Delsarte–Yudin bounds for 67 axes on ℝP² with the flat-topped repulsion exp(−(r/0.5)³)

N = 67 undirected axes in ℝ³ act as classical particles. Two at an angle θ have the distance r = sin θ. The energy E sums exp(−(r/0.5)³) over all 2211 pairs, and E₀ is its minimum. Particles may coincide.

Bounds are rounded outwards (lower ones down, upper ones up). Gaps and the slack on the trial come from the printed bounds, and shares of the slack are rounded so that they add up.

Write exp(−(r/0.5)³) as f(t), with t = cos²θ. The zonal polynomials of ℝP² are P₁ = (3t − 1)/2, P₂ = (35t² − 30t + 3)/8, P₃ = (231t³ − 315t² + 105t − 5)/16, P₄ = (6435t⁴ − 12012t³ + 6930t² − 1260t + 35)/128, P₅ = (46189t⁵ − 109395t⁴ + 90090t³ − 30030t² + 3465t − 63)/256, … By the addition theorem, each structure factor S_k = 1 + (2/67) Σ_pairs P_k(t) is a sum of squares. For h = Σ c_k P_k,
E = 2244.5 c₀ − 33.5 h(1) + Σ_pairs (f − h) + 33.5 Σ_(k≥1) c_k S_k,
so E₀ ≥ 2244.5 c₀ − 33.5 h(1) if h ≤ f and c₁, c₂, … ≥ 0. Numerically f = 0.125 + 0.457 P₁ + 0.384 P₂ + 0.135 P₃ − 0.0188 P₄ − 0.0448 P₅ − 0.0241 P₆ + … The negative P₄ term rules out h = f.

Linear programs find h, and interval arithmetic proves h ≤ f. The dual optimum (uncertified) gives a particle w partners at each contact point t, and its first negative S_k shows the least degree worth trying next.
degree | t (w) with w ≥ 0.01 | f(t) | lower bound | next S_k ≤ −0.002 (k ≤ 30) | seconds
1 | 0.323 (66) | 0.012 | 25 | S₂ = −24 | 0.05
2 | 0 (29.3), 0.581 (36.7) | 0.0003, 0.114 | 141.0 | S₃ = −20 | 0.06
3 | 0.08 (36.8), 0.579 (25.6), 1 (3.6) | 0.001, 0.112, 1 | 217.50 | S₆ = −4.3 | 0.08
6 | 0 (4.1), 0.097 (33.8), 0.593 (24.7), 1 (3.4) | 0.0003, 0.001, 0.125, 1 | 218.33 | S₇ = −2.0 | 0.09
8 | 0.053 (21.6), 0.137 (16.7), 0.596 (24.4), 1 (3.4) | 0.001, 0.002, 0.128, 1 | 218.73 | S₁₂ = −0.043 | 0.1
12 | 0 (0.02), 0.054 (21.6), 0.138 (16.6), 0.596 (24.4), 1 (3.4) | 0.0003, 0.001, 0.002, 0.128, 1 | 218.73 | S₂₀ = −1.9 | 0.2
20 | 0.049 (16.9), 0.086 (7.8), 0.143 (13.6), 0.596 (24.4), 1 (3.4) | 0.001, 0.001, 0.002, 0.128, 1 | 218.73 | – | 0.2

The best of 300 descents puts the particles on 15 sites, to within r = 0.02: 9 sites holding 5, 4 sites holding 4 and 2 sites holding 3. Between sites t runs from 0.001 to 0.652. Its S_k start 0.0023, 0.011, 0.030, 2.8, 16, 0.82. Its verified energy gives 218.73 ≤ E₀ ≤ 220.95. Random positions average 277.00, so the correlation energy (the amount that the upper bound saves) is 56.05. Relative to the correlation energy, the gap is 350% at degree 1, 143% at 2, 6.2% at 3, 4.7% at 6, 4.0% at 8, 4.0% at 12 and 4.0% at 20.

A short certificate is exactly
h = 0.11236 + 0.4085 P₁ + 0.3385 P₂ + 0.1186 P₃ + 0.0014 P₄ + 0.0134 P₆ + 0.0071 P₇,
with h ≤ f proved on 22 subintervals. It has h(1) = 0.99986 against f(1) = 1, so E₀ ≥ 218.69. Its slack on the trial is 2.26. From unrounded values, the S_k supply 36.6% of that, including S₂ (5.6%), S₃ (5.3%), S₄ (5.8%), S₆ (16.3%) and S₇ (2.2%). The table shares out the rest, assigning the trial's pairs to the nearest local minimum of f − h.
t | P₁, P₂, P₃, P₄, P₆, P₇ | f | h | pairs | share of slack
0.053 | −0.421, 0.189, −0.018, −0.11, −0.222, 0.207 | 0.00063 | 0.00063 | 733 | 3.1%
0.136 | −0.296, −0.054, 0.252, −0.283, 0.003, −0.151 | 0.00162 | 0.00162 | 503 | 1.1%
0.596 | 0.394, −0.306, −0.338, 0.114, 0.012, −0.256 | 0.12818 | 0.12816 | 855 | 58.4%
1 | 1, 1, 1, 1, 1, 1 | 1.00000 | 0.99986 | 120 | 0.8%

The same h gives E₀ ≥ 0.05618N² − 0.49993N for every N.
N | lower | trial's sites × occupancy | upper
65 | 204.86 | 7×5 + 6×4 + 2×3 | 207.25
66 | 211.72 | 3×5 + 12×4 + 1×3 | 214.43
67 | 218.69 | 9×5 + 4×4 + 2×3 | 220.95
68 | 225.78 | 9×5 + 5×4 + 1×3 | 228.25
69 | 232.97 | 5×5 + 11×4 | 235.72

Must particles come close? If all pairs have r ≥ r₀, h ≤ f is only needed there, and degree 30 gives E ≥ 218.93 for r₀ = 0.02, E ≥ 220.19 for r₀ = 0.05 and E ≥ 225.76 for r₀ = 0.1. The last exceeds the upper bound, so every ground state has a pair with r < 0.1.